Raising a lower bound with batches of operators: 8 electrons in 7 orbitals of selenoformaldehyde with its C–H3 and C–H4 bonds stretched to 1.55 Å

Selenoformaldehyde (CH₂Se, SMILES C=[Se]), with its C–H3 and C–H4 bonds stretched from 1.08 to 1.55 Å. It lies in the yz plane. Bond lengths in Å: C–Se 1.74. We keep 8 electrons in 7 localized RHF/def2-SVP orbitals, and freeze the other 34. Filled in the mean field: 1 = σ(C–H3), 2 = σ(C–H4), 3 = πx(C–Se), 4 = py(Se). Empty: 5 = πx*(C–Se), 6 = σ*(C–H3), 7 = σ*(C–H4).

Let a_p and b_p remove an up and a down electron from orbital p, and E_pq = a_p†a_q + b_p†b_q. Then H = Σ h_pq E_pq + ½ Σ (pq|rs) (E_pq E_rs − δ_qr E_ps) is defined by these rounded integrals, with h_pq = h_qp and (pq|rs) = (qp|rs) = (rs|pq). Any others are set to zero. That can drop small repulsion integrals. With that and the rounding, this H is only a model of the active space. Energies are in millihartree.
h11 = −2800, h22 = −2800, h33 = −2569, h44 = −2290, h55 = −2562, h66 = −2351, h77 = −2351, h12 = −130, h14 = 101, h16 = −376, h17 = 4, h24 = −101, h26 = 4, h27 = −376, h35 = −305, h46 = 69, h47 = −69, h67 = 36
(11|11) = 564, (11|22) = 337, (11|33) = 292, (11|44) = 221, (11|55) = 359, (11|66) = 537, (11|77) = 338, (22|22) = 564, (22|33) = 292, (22|44) = 221, (22|55) = 359, (22|66) = 338, (22|77) = 537, (33|33) = 380, (33|44) = 333, (33|55) = 381, (33|66) = 292, (33|77) = 292, (44|44) = 415, (44|55) = 307, (44|66) = 225, (44|77) = 225, (55|55) = 437, (55|66) = 359, (55|77) = 359, (66|66) = 554, (66|77) = 342, (77|77) = 554
(12|12) = 16, (13|13) = 11, (15|15) = 24, (16|16) = 156, (17|17) = 19, (23|23) = 11, (25|25) = 24, (26|26) = 19, (27|27) = 156, (34|34) = 16, (35|35) = 115, (45|45) = 10, (46|46) = 11, (47|47) = 11, (56|56) = 17, (57|57) = 17, (67|67) = 19
(11|12) = 20, (11|16) = 17, (11|17) = −16, (11|24) = 10, (11|26) = 35, (11|27) = 90, (11|35) = 106, (11|46) = −41, (11|47) = 19, (22|12) = 20, (22|14) = −10, (22|16) = 90, (22|17) = 35, (22|26) = −16, (22|27) = 17, (22|35) = 106, (22|46) = −19, (22|47) = 41, (33|12) = 8, (33|14) = −14, (33|16) = 66, (33|24) = 14, (33|27) = 66, (33|35) = 9, (33|67) = −22, (44|14) = −9, (44|16) = 33, (44|17) = −10, (44|24) = 9, (44|26) = −10, (44|27) = 33, (44|35) = −54, (44|46) = 26, (44|47) = −26, (44|67) = −21, (55|12) = 21, (55|14) = −14, (55|16) = 101, (55|24) = 14, (55|27) = 101, (55|35) = 71, (55|46) = −8, (55|47) = 8, (55|67) = −20, (66|12) = 13, (66|17) = −18, (66|24) = 11, (66|26) = 30, (66|27) = 95, (66|35) = 103, (66|46) = −44, (66|47) = 19, (77|12) = 13, (77|14) = −11, (77|16) = 95, (77|17) = 30, (77|26) = −18, (77|35) = 103, (77|46) = −19, (77|47) = 44
(12|16) = 22, (12|17) = 11, (12|26) = 11, (12|27) = 22, (12|35) = 13, (12|67) = 8, (13|15) = 15, (13|25) = 8, (13|56) = 12, (14|16) = −19, (15|23) = 8, (15|25) = 14, (15|36) = 11, (15|56) = 19, (15|57) = 8, (16|17) = 11, (16|26) = −9, (16|27) = 43, (16|35) = 45, (16|47) = 10, (16|67) = −17, (17|27) = −9, (17|67) = 13, (23|25) = 15, (23|57) = 12, (24|27) = 19, (25|37) = 11, (25|56) = 8, (25|57) = 19, (26|27) = 11, (26|67) = 13, (27|35) = 45, (27|46) = −10, (27|67) = −17, (34|45) = −11, (35|46) = −24, (35|47) = 24, (36|56) = 10, (37|57) = 10, (46|47) = −8

E₀ is the lowest energy of this finite-basis H for 8 electrons with total spin 0. ⟨H⟩ is linear in the moments γ_pq = ⟨E_pq⟩ and Γ(pq|rs) = ⟨E_pq E_rs⟩ − δ_qr γ_ps, the spin-free one- and two-electron reduced density matrices (RDMs). As H is real, we can take the state to be real, with γ_pq = γ_qp and Γ(pq|rs) = Γ(rs|pq) = Γ(qp|sr). Minimizing ⟨H⟩ over all values of the moments that meet a chosen set of necessary conditions is a semidefinite program, and gives a lower bound (the variational 2-RDM method, or bootstrap).

Our operators are the excitations E_pq, the triplet excitations M_pq = √6 b_p†a_q, the singlet pairs S_pq = b_q a_p + b_p a_q, the triplet pairs T_pq = √6 a_q a_p, the hole pairs S† and T†, and c_p = √2 a_p and c†. The square roots only clear fractions. Averaging a state over all directions of its spin leaves γ and Γ unchanged, so we always do so, for trial states too. Then γ and Γ determine the averages of our operators' products.

The N-representability conditions that we impose are:
- Sum rules, two for the number of electrons and one for the total spin: Σ γ_pp = 8, Σ_r Γ(pq|rr) = 7γ_pq and Σ_r Γ(pr|rq) = −2γ_pq.
- Box bounds: 0 ≤ γ_pp ≤ 2, 0 ≤ Γ(pp|qq) ≤ 4, and any other γ is within ±1 and Γ within ±2.
- ⟨A†A⟩ ≥ 0 for each single operator A above.
- The square O†O has ⟨O†O⟩ ≥ 0 for every real combination O of the operators in a chosen basis, so that their moment matrix ⟨A†B⟩ is positive semidefinite. It has a block for each type of operator, and the constant 1 counts as type E. Complete blocks give the P (S, T), Q (S†, T†) and G (E, M) conditions.

This H is small enough to diagonalize, so we do that first. To make a trial state, we take the main kets of the exact lowest state, and optimize and round their amplitudes. This trial state, which we don't normalize, gives an upper bound. In its kets, pq creates the singlet pair a_p†b_q† + a_q†b_p†, and pp creates a_p†b_p†.
ψ = 200|11 22 33 44⟩ − 47|11 22 44 55⟩ − 34|11 33 44 77⟩ − 34|22 33 44 66⟩ + 11|11 22 35 44⟩ + 9|11 23 44 57⟩ + 9|13 22 44 56⟩ − 8|11 26 33 44⟩ + 8|11 44 55 77⟩ + 8|22 44 55 66⟩ − 7|17 22 33 44⟩ + 6|33 44 66 77⟩ − 5|11 22 35 47⟩ − 5|16 27 33 44⟩ + 4|11 22 35 46⟩ + 3|11 22 33 46⟩ − 3|11 22 33 55⟩ − 3|11 27 33 44⟩ − 3|11 33 44 55⟩ − 3|11 33 44 67⟩ + 3|12 33 44 55⟩ − 3|12 33 44 66⟩ − 3|12 33 44 77⟩ − 3|16 22 33 44⟩ − 3|22 33 44 55⟩ − 3|22 33 44 67⟩ − 2|11 22 46 55⟩ + 2|11 22 47 55⟩ − 2|11 24 33 77⟩ + 2|11 26 44 55⟩ + 2|11 27 44 55⟩ − 2|11 35 44 77⟩ − 2|13 44 56 77⟩ + 2|14 22 33 66⟩ + 2|16 22 44 55⟩ + 2|17 22 44 55⟩ − 2|22 35 44 66⟩ − 2|23 44 57 66⟩ − 2|44 55 66 77⟩ − |11 35 46 77⟩ + |16 27 44 55⟩ + |17 33 44 66⟩ + |22 35 47 66⟩ + |26 33 44 77⟩
Its energy is U ≈ −12421.118, and its correlation energy, counted from its first ket, is 102. The orbitals hold 1.93, 1.93, 1.87, 1.99, 0.13, 0.07 and 0.07 electrons, each rounded separately. By the gap we mean U minus the lower bound, and by a gain or loss a rise or fall of the lower bound. We also solve with complete blocks beforehand, and use that bound and E₀ to judge our progress and decide when to stop.

We start from 163 operators, and add 5 by a quick search that, after each solve, takes the candidate with the highest estimated gain per operator. That gives this basis:
Complete blocks: c, c†
Block E: all but E24, E34, E41, E42, E43, E45, E54, E64 and E74
Block M: all but M14, M24, M34, M41, M43, M45, M46, M54, M64 and M74
Block S: all but S14, S24, S34, S45, S46 and S47
Block S†: all but S14†, S24†, S34†, S45†, S46† and S47†
Block T: all but T14, T24, T34, T45, T46 and T47
Block T†: all but T14†, T24†, T34†, T45†, T46† and T47†
The bound is then −12473.7.

For a large molecule, one solve for each operator is too slow, so here we add batches of up to 6. A candidate is an operator or small group that would give its block a negative eigenvalue at the minimizer, and its square is that of the lowest eigenvector. In each round we shortlist up to 80 candidates, by cheap estimates that use ψ. Choices are made before rounding, and ties or very near ties are broken arbitrarily. Gains, losses and computed bounds follow from the rounded gaps, so a very small gain or loss shows as zero. Moments, matrix entries, weights and other diagnostics are each rounded from unrounded values, so they can disagree in the last digits, or show as zero when small. Numbers are computed in floating point unless they are called proved. Proved bounds are rounded outwards, and the windows between them come from the printed numbers, as do percentages. By the minimizer we mean the optimal moments, taken near their analytic centre if they aren't unique.

If a square averages to −v at the minimizer, forcing it up to zero should raise the bound by about kv²/2, where k is its stiffness. A new operator often gains more than that, since it allows other squares too. One extra solve gives the stiffness of every square: 1/k = gᵀ(∇²Φ)⁻¹g, where g is the gradient of that average with respect to the independent moments, and Φ = −μ Σ log det is the interior-point solver's barrier, summed over the blocks and scalar inequalities, at the central path's point with μ = gap/200.

Candidates can overlap, if they push the minimizer the same way. With C_ij = g_iᵀ(∇²Φ)⁻¹g_j, the overlap of two is C_ij/√(C_ii C_jj), and a batch's joint estimate is the maximum of w·v − wᵀCw/2 over weights w ≥ 0. We fill batches in several ways: by violation per operator, by estimate per operator, by whatever adds most to the joint estimate per operator, and by estimate within each of the two most promising blocks, if that gives a full batch that is new. To offset the factors √6, we divide the violations in blocks M, T and T† by 3 before comparing them. We then solve again for each batch and keep the best. The gains of single candidates and pairs are shown only for comparison, and the pairs are mostly those with the lowest and highest overlaps.

The dual solution is a certificate: it writes ⟨H⟩ as the bound plus nonnegative terms, such as weighted squares. A term's slack is its value in ψ, so the slacks add up to the gap and show where the bound, or ψ, falls short. In a tight certificate, an operator's square can therefore have a large weight only if the operator nearly annihilates ψ. A certificate's split into squares isn't unique, so squares that we quote in different places can come from different splits.

Round 1. The gap is 52.6.
Slack in each block or other part of the certificate, leaving out any that rounds to zero: E 36, M 5, S 2, S† 4, T† 3, c† 3.
The off-diagonal moments that lower the minimizer's energy most, relative to ψ, are Γ(22|47) = −0.34 (−0.02 in ψ; coefficient 82 in ⟨H⟩, counting every term with this moment), γ14 = −0.11 (0.00 in ψ; coefficient 202 in ⟨H⟩), Γ(14|16) = 0.47 (0.01 in ψ; coefficient −38 in ⟨H⟩) and Γ(35|47) = −0.39 (−0.09 in ψ; coefficient 48 in ⟨H⟩).
The candidates in any of the batches:
add | lowest eigenvector of the enlarged matrix | eigenvalue −v | eigenvector's square in ψ | k | kv²/2 | gain
E24 | 0.7 E24 − 0.4 E21 + 0.3 E26 − 0.3 E76 + … | −0.35 | 0.053 | 2.1 | 0.1 | 3.5
E41 | 0.7 E16 − 0.7 E41 − 0.2 E44 + 0.2 E11 + … | −0.40 | 0.026 | 230 | 18 | 14.2
E42 | 0.7 E42 − 0.6 E12 − 0.3 E67 − 0.2 E11 + … | −0.39 | 0.049 | 6.6 | 0.5 | 5.2
E54 | 0.7 E37 − 0.5 E57 − 0.4 E32 − 0.2 E54 + … | −0.072 | 0.077 | 6.3 | <0.1 | 0.1
E64 | 0.6 E35 − 0.4 E67 + 0.3 E27 − 0.2 E64 + … | −0.094 | 0.091 | 490 | 2.2 | 6.6
E74 | 0.7 E35 − 0.3 E27 + 0.3 E77 + 0.2 E74 + … | −0.11 | 0.088 | 660 | 4.0 | 9.8
M24 | 0.7 M24 − 0.4 M35 + 0.3 M21 − 0.2 M26 + … | −0.50 | 0.14 | 3.5 | 0.4 | 2.5
M41 | 0.7 M41 + 0.6 M16 + 0.2 M22 − 0.1 M11 + … | −1.4 | 0.03 | 3.6 | 3.5 | 13.2
S14† | 0.7 S14† + 0.6 S44† + 0.3 S16† − 0.3 S26† + … | −0.26 | 0.007 | 11 | 0.4 | 6.2
S24† | 0.7 S24† − 0.6 S12† + 0.4 S26† − 0.08 S44† + … | −0.31 | 0.027 | 3.3 | 0.2 | 3.1
S34† | 0.7 S34† + 0.5 S25† − 0.3 S36† + 0.2 S23† + … | −0.35 | 0.050 | 0.41 | <0.1 | 0.2
S45† | 0.7 S45† + 0.5 S25† − 0.4 S15† + 0.2 S23† + … | −0.19 | 0.032 | 0.45 | <0.1 | 0.0
S46† | 0.7 S11† − 0.7 S46† − 0.1 S44† + 0.1 S66† + … | −0.83 | 0.009 | 21 | 7.2 | 11.0
S47† | 0.6 S47† − 0.5 S44† − 0.4 S17† + 0.4 S22† + … | −0.085 | 0.038 | 8.5 | <0.1 | 1.4
T46† | 0.8 T16† − 0.6 T46† − 0.1 T26† − 0.03 T12† + … | −0.23 | 0.030 | 66 | 1.7 | 3.8
Some pairs of them:
one | other | overlap | gain from both
E24 | E42 | 0.74 | 6.2
E41 | S46† | 0.64 | 15.7
E54 | S34† | −0.67 | 1.9
E74 | S14† | 0.00 | 15.2
The batches:
filled by | candidates | sum of estimates | joint estimate | gain
most violated | S46†; M41; E41; E42; E24; S34† | 29.3 | 19 | 19.6
highest estimates | E41; S46†; E74; M41; E64; T46† | 36.6 | 32 | 33.5
best joint estimate | E41; E74; T46†; E64; S14†; M24 | 26.7 | 33 | 33.7
block E only | E41; E74; E64; E42; E24; E54 | 24.8 | 29 | 33.8
block S† only | S46†; S14†; S24†; S47†; S34†; S45† | 7.8 | 8.1 | 20.5
We keep E24, E41, E42, E54, E64 and E74.

Round 2. The gap is 18.83.
Terms with most slack, taking at most one from each block: the square of E22 + 0.98 E77 + 0.97 E11 − 4.84 + … with weight 136 has 3.0; the square of M77 + 0.97 M22 − 0.82 M16 − 0.71 M66 + … with weight 12 has 1.1; the square of S22† + 0.94 S11† + 0.94 S12† + 0.75 S16† + … with weight 12 has 1.0.
Off the diagonal, the energy is lowered most by Γ(11|35) = 0.09 (0.15 in ψ; coefficient 212 in ⟨H⟩), Γ(22|35) = 0.10 (0.15 in ψ; coefficient 212 in ⟨H⟩) and Γ(35|46) = 0.19 (0.07 in ψ; coefficient −48 in ⟨H⟩).
The candidates in any of the batches:
add | eigenvector | −v | in ψ | k | kv²/2 | gain
E43 | 0.6 E43 − 0.6 E13 + 0.3 E25 − 0.3 E65 + … | −0.022 | 0.016 | 0.16 | <0.01 | 0.01
E45 | 0.7 E45 − 0.7 E37 − 0.2 E36 − 0.06 E56 + … | −1.2 | 0.01 | 0.14 | 0.10 | 0.08
M24 | 0.5 M42 − 0.4 M33 + 0.4 M44 + 0.3 M24 + … | −0.016 | 0.041 | 63 | 0.01 | 0.09
M34 | 0.7 M34 + 0.7 M75 + 0.2 M65 − 0.04 M56 + … | −1.9 | 0.36 | 0.020 | 0.04 | 0.00
M41 | 0.7 M41 − 0.6 M11 + 0.4 M55 + 0.2 M33 + … | −0.22 | 0.036 | 0.28 | 0.01 | 0.68
M43 | 0.7 M43 + 0.7 M57 + 0.2 M56 − 0.03 M65 + … | −2.2 | 0.09 | 0.020 | 0.05 | 0.00
M45 | 0.7 M45 + 0.6 M37 + 0.2 M36 + 0.2 M56 + … | −1.2 | 0.03 | 0.012 | 0.01 | 0.22
M54 | 0.8 M36 − 0.5 M25 − 0.2 M37 + 0.1 M54 + … | −0.043 | 0.11 | 7.7 | 0.01 | 0.01
M74 | 0.7 M27 − 0.5 M47 + 0.3 M35 + 0.04 M74 + … | −0.0083 | 0.021 | 690 | 0.02 | 0.15
S34 | 0.9 S56 + 0.3 S15 + 0.3 S36 − 0.1 S34 + … | −0.036 | 0.039 | 25 | 0.02 | 0.02
S47 | 0.7 S35 − 0.7 S47 + 0.05 S55 + … | −1.0 | 0.05 | 0.035 | 0.02 | 0.00
S47† | 0.7 S35† − 0.7 S47† + 0.03 S55† + … | −1.1 | 0.01 | 0.035 | 0.02 | 0.13
T47† | 0.7 T35† + 0.7 T47† − 0.03 T17† + … | −1.1 | 0.01 | 0.035 | 0.02 | 0.15
Some pairs of them:
one | other | overlap | gain from both
E43 | M54 | −0.17 | 0.04
M34 | M43 | 1.00 | 0.00
M45 | T47† | −0.65 | 0.32
S47 | S47† | 1.00 | 0.16
The batches:
filled by | candidates | sum of estimates | joint estimate | gain
most violated | E45; S47†; S47; M43; M34; M45 | 0.24 | 0.10 | 0.72
highest estimates | E45; M43; M34; M74; T47†; S47† | 0.25 | 0.12 | 0.46
best joint estimate | E45; M74; S34; M41; M24; E43 | 0.16 | 0.16 | 1.38
block M only | M43; M34; M74; M45; M24; M54 | 0.14 | 0.08 | 0.72
We keep E43, E45, M24, M41, M74 and S34. Since E43 puts an electron into the nearly full py(Se), it nearly annihilates ψ, and its square averages to only 0.0030 there. The new certificate has E43 in the square of E43 − 0.77 E45 + 0.56 E23 + 0.5 E75 + …, with weight 7.6, and its cross terms with E43 supply −12 of the coefficient −22 of Γ(34|45) in ⟨H⟩.

Round 3. The gap is 17.45.
Slack by part: single operators 0.2, E 10.9, M 2.4, S 1.2, S† 1.5, T† 1.3.
The candidates in any of the batches:
add | eigenvector | −v | in ψ | k | kv²/2 | gain
M46 | 0.7 M46 − 0.5 M35 + 0.2 M66 − 0.2 M16 + … | −0.11 | 0.014 | 20 | 0.12 | 0.40
S14 | 0.7 S66 − 0.6 S77 − 0.2 S17 + 0.07 S14 + … | −0.0092 | 0.0094 | 810 | 0.03 | 0.12
S24 | 0.7 S77 − 0.6 S66 + 0.2 S16 − 0.07 S24 + … | −0.0091 | 0.011 | 940 | 0.04 | 0.13
S46 | 0.7 S66 − 0.4 S16 − 0.4 S46 + 0.2 S55 + … | −0.019 | 0.017 | 180 | 0.03 | 0.13
S14† | 0.7 S14† + 0.4 S33† − 0.4 S22† − 0.3 S11† + … | −0.044 | 0.015 | 28 | 0.03 | 0.13
S24† | 0.7 S24† + 0.5 S11† − 0.4 S16† − 0.1 S17† + … | −0.028 | 0.0090 | 86 | 0.03 | 0.09
S34† | 0.8 S34† − 0.4 S13† + 0.3 S23† − 0.2 S15† + … | −0.039 | 0.0091 | 95 | 0.07 | 0.45
S45† | 0.8 S45† + 0.4 S36† − 0.3 S13† + 0.3 S23† + … | −0.015 | 0.019 | 78 | 0.01 | 0.06
S46† | 0.6 S44† + 0.5 S46† + 0.3 S16† + 0.3 S33† + … | −0.017 | 0.0056 | 180 | 0.03 | 0.17
S47† | 0.5 S47† − 0.5 S16† − 0.4 S44† − 0.4 S27† + … | −0.010 | 0.0069 | 320 | 0.02 | 0.08
T14† | 0.6 T35† + 0.6 T14† − 0.4 T27† + 0.4 T16† + … | −0.023 | 0.014 | 13 | <0.01 | 0.07
T24† | 0.8 T16† − 0.4 T35† + 0.3 T24† − 0.2 T27† + … | −0.0057 | 0.016 | 90 | <0.01 | 0.03
T34† | T34† − 0.1 T23† + 0.05 T57† − 0.04 T13† + … | −0.028 | 0.011 | 550 | 0.22 | 0.51
T45† | 0.9 T45† − 0.3 T15† + 0.2 T37† − 0.2 T36† + … | −0.0018 | 0.020 | 100 | <0.01 | 0.00
T46† | 0.6 T16† − 0.5 T46† + 0.5 T35† − 0.4 T27† + … | −0.012 | 0.015 | 170 | 0.01 | 0.09
T47† | 0.7 T16† − 0.6 T47† − 0.3 T27† + 0.2 T17† + … | −0.014 | 0.016 | 250 | 0.02 | 0.08
Some pairs of them:
one | other | overlap | gain from both
M46 | S45† | 0.66 | 0.43
S14 | T34† | 0.01 | 0.63
S14† | T46† | 0.46 | 0.21
S34† | T45† | −0.52 | 0.48
The batches:
filled by | candidates | sum of estimates | joint estimate | gain
most violated | S14†; S34†; M46; S24†; S46; S46† | 0.31 | 0.25 | 1.05
highest estimates | T34†; M46; S34†; S24; S14; S24† | 0.51 | 0.44 | 1.73
best joint estimate | T34†; M46; S24; S34†; T45†; S14† | 0.48 | 0.50 | 2.01
block T† only | T34†; T47†; T46†; T14†; T24†; T45† | 0.25 | 0.26 | 0.96
block S† only | S34†; S24†; S14†; S46†; S47†; S45† | 0.19 | 0.19 | 1.67
We keep M46, S24, S14†, S34†, T34† and T45†. Since M46 puts an electron into the nearly full py(Se), it nearly annihilates ψ, and its square averages to only 0.0008 there. The new certificate has M46 in the square of M46 + 0.97 M11 + 0.82 M66 − 0.59 M35 + …, with weight 6.6, and its cross terms with M46 supply −13 of the coefficient −82 of Γ(11|46) in ⟨H⟩.

With 18 operators added, the bound is −12436.56 and the gap is 15.44. We stop here, because little is left to gain in this way.

To judge what completing one block would gain, we can add up kv²/2 over the negative eigenvectors that it would have at the last minimizer:
block | lowest eigenvalue | Σ kv²/2 | gain
E | −0.0016 | <0.01 | 0.03
M | −0.021 | 0.07 | 0.31
S | −0.0085 | 0.05 | 0.13
S† | −0.019 | 0.14 | 1.01
T | 0.011 | 0 | 0.00
T† | −0.013 | 0.02 | 0.08
Completing every block, which gives all of P, Q and G, would leave a gap of 14.08. Adding the T1 and T2 conditions as well, ⟨O†O + OO†⟩ ≥ 0 for every cubic O, would leave 2.669.

The sum-of-squares certificate for the conditions that we chose, rounded to rational numbers and verified in exact arithmetic, proves E₀ ≥ −12436.56. These are some of its main squares:
weight | operator | slack
241 | E16 + 0.2 E55 + 0.2 E61 − 0.36 + … | 1.0
230 | E27 + 0.22 E66 + 0.19 E11 − 0.31 + … | 0.9
194 | E11 + 0.97 E66 + 0.59 E35 − 3.4 + … | 1.2
157 | E22 + 0.97 E77 + 0.42 E35 − 2.4 + … | 1.1
22 | M16 − 0.25 M55 + 0.25 M35 + 0.22 M11 + … | 0.3
22 | M27 − 0.33 M55 + 0.3 M35 − 0.22 M66 + … | 0.2
To see why E16 and E61 go together, note that E16|22 33 44 66⟩ = E61|11 22 33 44⟩. These kets have amplitudes −34 and 200 in ψ, so they cancel in E16 + 0.17 E61. Its square averages to 0.011 in ψ, against 0.066 for E16 alone.
The sum E11 + E66 counts the electrons in σ(C–H3) and σ*(C–H3) together, and that number fluctuates much less than its parts: its variance is 0.010 in ψ, against 0.12 for E66 alone.
The sum E11 + E66 counts the electrons in σ(C–H3) and σ*(C–H3) together, and that number fluctuates much less than its parts: its variance is 0.010 in ψ, against 0.12 for E11 alone.

With the trial state, we have proved −12436.56 ≤ E₀ ≤ −12421.11, a window of 15.45, or 15% of ψ's correlation energy. Our earlier diagonalization gave E₀ ≈ −12423.28, so the lower bound is off by 13.28 and the upper by 2.17.